Casimir bounds for spins 1 on an elongated square pyramid

All 9 sites have spin s = 1. H = Σ J Sᵢ·Sⱼ over 16 bonds:
J = 1 on 1–2, 1–4, 1–5, 1–9, 2–3, 2–6, 2–9, 3–4, 3–7, 3–9, 4–8, 4–9, 5–6, 5–8, 6–7, 7–8
Bound E₀, the lowest of its 19,683 energies, by splitting H into solvable pieces.

Bounds are rounded outwards (lower ones down, upper ones up). Gaps, the slack and its shares come from the printed numbers.

If H is a sum of pieces, E₀ is at least the sum of their lowest eigenvalues. S(A) sums the spins on the sites A, so S(A)² = Σ s(s+1) + 2Σ Sᵢ·Sⱼ. Two such spins of sizes a and b, coupled to c (written a ⊗ b → c), have S(A)·S(B) = [c(c+1) − a(a+1) − b(b+1)]/2. Images are under the 8 symmetries generated by (2 4)(6 8) and (1 2)(3 4)(5 6)(7 8).

Minimizing each bond, E₀ ≥ −16×1×(1 + 1) = −32. That would need S₁·S(2,4,5,9) = −4×2 = −8, below its minimum −5.

A star is a site with some of its neighbours. A linear program shares the couplings among stars:
  0.5 S₁·S(2,4,5,9) ≥ −0.5×1×(4 + 1) = −2.5; likewise S₂·S(1,3,6,9), S₃·S(2,4,7,9) and S₄·S(1,3,8,9)
  0.5 S₉·S(1,2,3,4) ≥ −0.5×1×(4 + 1) = −2.5
  0.5 S₅·S(1,6,8) ≥ −0.5×1×(3 + 1) = −2; likewise S₆·S(2,5,7), S₇·S(3,6,8) and S₈·S(4,5,7)
Pairs in several pieces get their full J: 2×0.5 = 1 on 1–2, 1–5, 1–9, 5–6 (and pairs equivalent by symmetry). So E₀ ≥ −4×2.5 − 2.5 − 4×2 = −20.5. No weights do better: ⟨Sᵢ·Sⱼ⟩ = −1.375 on 1–2, 1–4, 2–3, 3–4; −1 on 1–5, 2–6, 3–7, 4–8; −1.25 on 1–9, 2–9, 3–9, 4–9; −1.5 on 5–6, 5–8, 6–7, 7–8 obeys all such inequalities at this energy. But it makes S(1,2,9)² = 6 + 2×(−1.375 − 2×1.25) = −1.75, below its minimum 0.

Adding triangles:
  0.25 S₁·S(2,4,5) ≥ −0.25×1×(3 + 1) = −1; likewise S₂·S(1,3,6), S₃·S(2,4,7) and S₄·S(1,3,8)
  0.25 S₅·S(1,6,8) ≥ −0.25×1×(3 + 1) = −1; likewise S₆·S(2,5,7), S₇·S(3,6,8) and S₈·S(4,5,7)
  0.25 S(1,2,9)² ≥ 0; likewise S(1,4,9)², S(2,3,9)² and S(3,4,9)²
  0.25 S₅·S(1,6) ≥ −0.25×1×(2 + 1) = −0.75 [8 images]
Pairs in several pieces get their full J: 0.5 + 2×0.25 = 1 on 1–2; 4×0.25 = 1 on 1–5, 5–6; 2×0.5 = 1 on 1–9 (and pairs equivalent by symmetry). Subtract the squares' s(s+1) terms, 3×2 = 6. So E₀ ≥ −4×1 − 4×1 − 8×0.75 − 6 = −20. Bicliques such as S(1,3)·S(2,4,9) gain nothing.

S(A)², S(B)² and S(A)·S(B) commute, so mixed pieces are solvable too, bonded or not:
  (1/2) S₁·S(2,4,5,9) + (1/12) S(2,4,5,9)² is least at 1 ⊗ 3 → 2: (1/2)×(−4) + (1/12)×12 = −1 [4 images]
  −(1/6) S(5,7)·S(2,4,9) + (1/12) S(2,4,9)² is least at 2 ⊗ 2 → 4: −(1/6)×4 + (1/12)×6 = −1/6 [2 images]
  (1/2) S₅·S(1,6,8) ≥ −(1/2)×1×(3 + 1) = −2; likewise S₆·S(2,5,7), S₇·S(3,6,8) and S₈·S(4,5,7)
  −(1/2) S₁·S₃ ≥ −(1/2)×1×1 = −1/2; likewise S₂·S₄
Pairs in several pieces get their full J: 2×1/2 = 1 on 1–2, 1–5, 5–6; 3×1/6 − 1/2 = 0 on 1–3; 1/6 − 1/6 = 0 on 1–6, 5–9; 1/2 + 3×1/6 = 1 on 1–9 (and pairs equivalent by symmetry). Subtract the squares' s(s+1) terms, (11/6)×2 = 11/3. So E₀ ≥ −4×1 − 2×1/6 − 4×2 − 2×1/2 − 11/3 = −17.

Any state's mean energy bounds E₀ from above. A collinear state with 2, 4, 5, 7 down frustrates 1–9, 3–9 and gives −14×1 + 2×1 = −12. In a coupled state Sᵢ acts as gᵢS(A) (projection theorem), with g = 1 at first. Joining A to B adds the energy K times the product S(A)·S(B), where K = Σ J gᵢgⱼ over the bonds between them:
  Align S(1,3) to 2: g = 1/2.
  Align S(2,5,7) to 3: g = 1/3.
  S(1,3) with S₉, 2 ⊗ 1 → 2: product (6 − 6 − 2)/2 = −1, K = 2×1×(1/2) = 1, energy −1; g scales by (6 − 1)/6 = 5/6 and 1/6.
  S(1,3,9) with S₈, 2 ⊗ 1 → 3: product (12 − 6 − 2)/2 = 2, K = 0, energy 0; g scales by (6 + 2)/12 = 2/3 and 1/3.
  S(1,3,8,9) with S₄, 3 ⊗ 1 → 2: product (6 − 12 − 2)/2 = −4, K = 2×1×(5/18) + 1×(1/3) + 1×(1/9) = 1, energy −4; g scales by (12 − 4)/6 = 4/3 and −1/3.
  S(1,3,4,8,9) with S₆, 2 ⊗ 1 → 3: product (12 − 6 − 2)/2 = 2, K = 0, energy 0; g scales by (6 + 2)/12 = 2/3 and 1/3.
  S(1,3,4,6,8,9) with S(2,5,7), 3 ⊗ 3 → 0: product (0 − 12 − 12)/2 = −12, K = 4×1×(20/81)×(1/3) + 3×1×(1/3)×(1/3) + 2×1×(8/27)×(1/3) + 1×(8/81)×(1/3) = 217/243, energy −868/81.
So E₀ ≤ −1 − 4 − 868/81 = −1273/81, with S = 0.

method | certified E₀ | relative gap to −16.367
16 bonds | ≥ −32.000 | 95.5%
+ 71 stars | ≥ −20.500 | 25%
+ 4 triangles | ≥ −20.000 | 22%
+ 12 bicliques | ≥ −20.000 | 22%
12 pieces as above | ≥ −17.000 | 3.9%
SDP, ⟨O†O⟩ ≥ 0 for O linear in the spins (9 moments, <0.1 s) | ≥ −24.832 | 52%
SDP, O quadratic (125 moments, 0.1 s) | ≥ −16.477 | 0.67%
collinear | ≤ −12.000 | 27%
coupled | ≤ −15.716 | 4.0%
diagonalization (blocks ≤ 750, 0.5 s) | −16.368 to −16.367 | 0

Uncertified ⟨Sᵢ·Sⱼ⟩, averaged over images, in the ground state (coupled state in brackets): −1.048 (−1.049) on 1–2, −1.228 (−1.160) on 1–5, −0.509 (−0.460) on 1–9, −1.307 (−1.259) on 5–6. The last split's slack, −16.367 + 17 = 0.633, divides among its pieces by how far their means in that state (from unrounded correlations) exceed their minima:
piece | mean | minimum | share with images
0.5 S₅·S(1,6,8) | −1.921 | −2 | 50%
0.5 S₁·S(2,4,5,9) + (1/12) S(2,4,5,9)² | −0.9645 | −1 | 22%
−(1/6) S(5,7)·S(2,4,9) + (1/12) S(2,4,9)² | −0.106 | −1/6 | 19%
−0.5 S₁·S₃ | −0.473 | −0.5 | 9%

Diagonalization finds S = 0 for the ground state. It puts other total spins, led by 1, above −15.895, so at least 0.472 higher.